Relaxation rate of a kinetically constrained spin chain

In equilibrium the sites of an infinite chain independently hold 0 or 1, with probabilities 1/3 and 2/3. Site i is redrawn at rate 1 in the surroundings 0·00, 0·01, 0·10, 0·11, 1·01, 1·10, 1·11 (the dot is site i), and is frozen otherwise. Bound the generator's gap Δ.

All bounds are rounded outwards (lower ones down, upper ones up). The percentage width comes from the printed bounds, as does the percentage after “at least”, which is rounded down.

Minus the generator is H = Σhᵢ, where hᵢ = g(1 − average over site i), and the rate g depends on the context, which is written with a dot for that site. A site with 11 on its right is always mobile, so that string can spread to free any site, and only constants are invariant.

On 2 free sites (in parentheses) between fixed ones, the nonzero blocks of H are
0(00,01,10,11)00: [[4,−2,−2,0], [−1,3,0,−2], [−1,0,1,0], [0,−1,0,1]]/3, characteristic polynomial x(x − 1)(3x² − 6x + 1), eigenvalues 0, (3 − √6)/3, 1, (3 + √6)/3
0(00,01,10,11)01 (and 4 more with this spectrum): [[4,−2,−2,0], [−1,3,0,−2], [−1,0,3,−2], [0,−1,−1,2]]/3, eigenvalues 0, 1 (×2), 2
1(00,01,11)00: [[2,−2,0], [−1,3,−2], [0,−1,1]]/3, characteristic polynomial x(9x² − 18x + 7), eigenvalues 0, (3 − √2)/3, (3 + √2)/3
1(00,01,10,11)01: [[2,−2,0,0], [−1,3,0,−2], [0,0,2,−2], [0,−1,−1,2]]/3, characteristic polynomial x(x − 1)(3x² − 6x + 2), eigenvalues 0, (3 − √3)/3, 1, (3 + √3)/3

On 3 free sites, the slowest blocks of H are
0(000,001,010,011,100,101,110,111)00: [[6,−2,−2,0,−2,0,0,0], [−1,5,0,−2,0,−2,0,0], [−1,0,3,0,0,0,−2,0], [0,−1,0,3,0,0,0,−2], [−1,0,0,0,3,−2,0,0], [0,−1,0,0,−1,4,0,−2], [0,0,−1,0,0,0,1,0], [0,0,0,−1,0,−1,0,2]]/3, characteristic polynomial x(x − 1)(81x⁶ − 648x⁵ + 1980x⁴ − 2892x³ + 2037x² − 588x + 34), eigenvalues 0, 0.0756, 0.603, 1, 1.17, …
1(000,001,010,011,100,101,110,111)00: [[4,−2,−2,0,0,0,0,0], [−1,5,0,−2,0,−2,0,0], [−1,0,3,0,0,0,−2,0], [0,−1,0,3,0,0,0,−2], [0,0,0,0,2,−2,0,0], [0,−1,0,0,−1,4,0,−2], [0,0,−1,0,0,0,1,0], [0,0,0,−1,0,−1,0,2]]/3, characteristic polynomial x(729x⁷ − 5832x⁶ + 18630x⁵ − 30456x⁴ + 26973x³ − 12444x² + 2512x − 108), eigenvalues 0, 0.0574, 0.517, 0.764, 1.13, …

A short certificate, checked exactly, is M = 0.4{h₁,h₂} + 0.6{h₂,h₃} + {h₁,h₃} + ΣᵢΣ_P aᵢ(P) Pᵢ ≥ 0, where h = ΣP, with one projector P for each context:
context | a₁, a₂, a₃ | 1 − Σa
0·00 | −0.55, 0.75, 0.6 | 0.2
0·01 | 0.75, −0.32, 0.37 | 0.2
0·10 | 0.3, 0.4, 0.1 | 0.2
0·11 | 0.55, 0.13, 0.12 | 0.2
1·01 | 1.05, −0.4, 0.15 | 0.2
1·10 | 0.3, 0.5, 0 | 0.2
1·11 | 0.28, 0.5, 0.02 | 0.2
The anticommutators have total weight 1 at each distance up to 2, as in H², and farther terms commute and have products ≥ 0. So the translates of M add up to at most H² − 0.2H, and Δ ≥ 0.2.

Upper bounds. A test function Σₓe^(ikx)uₓ gives Δ ≤ f/S, its Dirichlet form over its variance, per site. Below, [w] is 1 where the string w occurs and 0 elsewhere. For u = [0] at k = 0, f sums probability × rate × |change|² over one direction of each move that contributes: (1→0)1 4/9 × 1/3 × 1; 0(1→0)0 2/27 × 1/3 × 1; 1(1→0)01 8/81 × 1/3 × 1. S is the Fourier sum of the covariances at all distances, and both come from unrounded values. The best few distinct bounds from each length of string, with k the best multiple of π/2 or π/3 for each u:
u | mean | covariance at distance 0, 1, … | k | S | f | Δ ≤
[0] | 1/3 | 2/9 | 0 | 2/9 | 50/243 | 25/27
[10] | 2/9 | 14/81, −4/81 | π | 22/81 | 62/243 | 31/33
[11] | 4/9 | 20/81, 8/81 | 0 | 4/9 | 116/243 | 29/27
[100] | 2/27 | 50/729, −4/729, −4/729 | π | 50/729 | 58/729 | 29/25
[101] | 4/27 | 92/729, −16/729, 8/729 | π | 140/729 | 160/729 | 8/7
[1000] | 2/81 | 158/6561, −4/6561, −4/6561, −4/6561 | π | 166/6561 | 218/6561 | 109/83
[11111] | 32/243 | 0.114, 0.0704, 0.0412, 0.0217, … | 0 | 0.398 | 0.635 | 1.60
[111111] | 64/729 | 0.0801, 0.0508, 0.0313, 0.0183, … | 0 | 0.3079 | 0.5543 | 1.81
Optimizing u on 2, 3, 7, 9 sites (2, 4, 64, 256 parameters, 0.5 s) gives Δ ≤ 0.894, 0.763, 0.695996, 0.695995 at k = π.

Lower bounds. Let εₘ be the least nonzero level of m consecutive terms with the worst fixed boundary. Terms more than 2 apart commute, so their products are ≥ 0, and ‖h‖ ≤ 1. Squaring the block and adding its translates, as Knabe did, then gives Δ ≥ (mεₘ − 2²)/(m − 2), which no length below makes positive. More flexibly, a semidefinite program makes Σᵢⱼhᵢhⱼ/(m − |i − j|) − γΣhᵢ/m + Y⊗1 − 1⊗Y ≥ 0 on the block, where Y acts on the excited states of m − 1 terms, within each class of strings that they connect. Over all translates Y cancels and only distant products are missing, so H² ≥ γH and Δ ≥ γ.
m | largest matrix | εₘ ≥ | that boundary | unknowns in Y | γ | seconds
3 | 8 | 0.0574 | 1…00 | 45 | 0.253 | 0.04
4 | 16 | 0.0642 | 1…00 | 224 | 0.6919 | 0.07
5 | 32 | 0.0645 | 1…00 | 960 | 0.69583 | 0.5
6 | 64 | 0.0645 | 1…00 | 3968 | 0.695992 | 15
7 | 128 | 0.0645 | 1…00 | – | not run | 0.08
8 | 256 | 0.0645 | 1…00 | – | not run | 0.3

What mattered at m = 5. Each version of that inequality is limited by a worst block state (uncertified), whose products at distance 0, 1, … add up to about the best γ, in units of its energy. With Y = 0 it has ≈0, 1, 21, 47, 31% of its energy on successive terms, whereas Y forces equal shares.
version | % of its energy in the leading contexts | products by distance | γ
Y = 0 | 0·00: 79, 0·10: 9, 1·10: 7, 1·01: 4, the rest: 1 | 1.000, −1.113, −0.079, 0.019, 0.001 | none
no products beyond distance 2 | 1·01: 35, 1·11: 14, 0·01: 13, 0·11: 12, the rest: 26 | 1.000, −0.004, −0.355 | 0.641
full | 1·01: 36, 1·11: 16, 1·10: 12, 0·01: 11, the rest: 25 | 1.000, −0.010, −0.332, 0.036, 0.002 | 0.69583

So 0.695992 ≤ Δ ≤ 0.695995, a width of under 0.001% of the upper bound. The level ε₈ ≤ 0.0646, with ≈0, ≈0, ≈0, ≈0, 1, 20, 48, 31% of its energy on successive terms, lies at least 90% below Δ: the ends put it inside the bulk gap.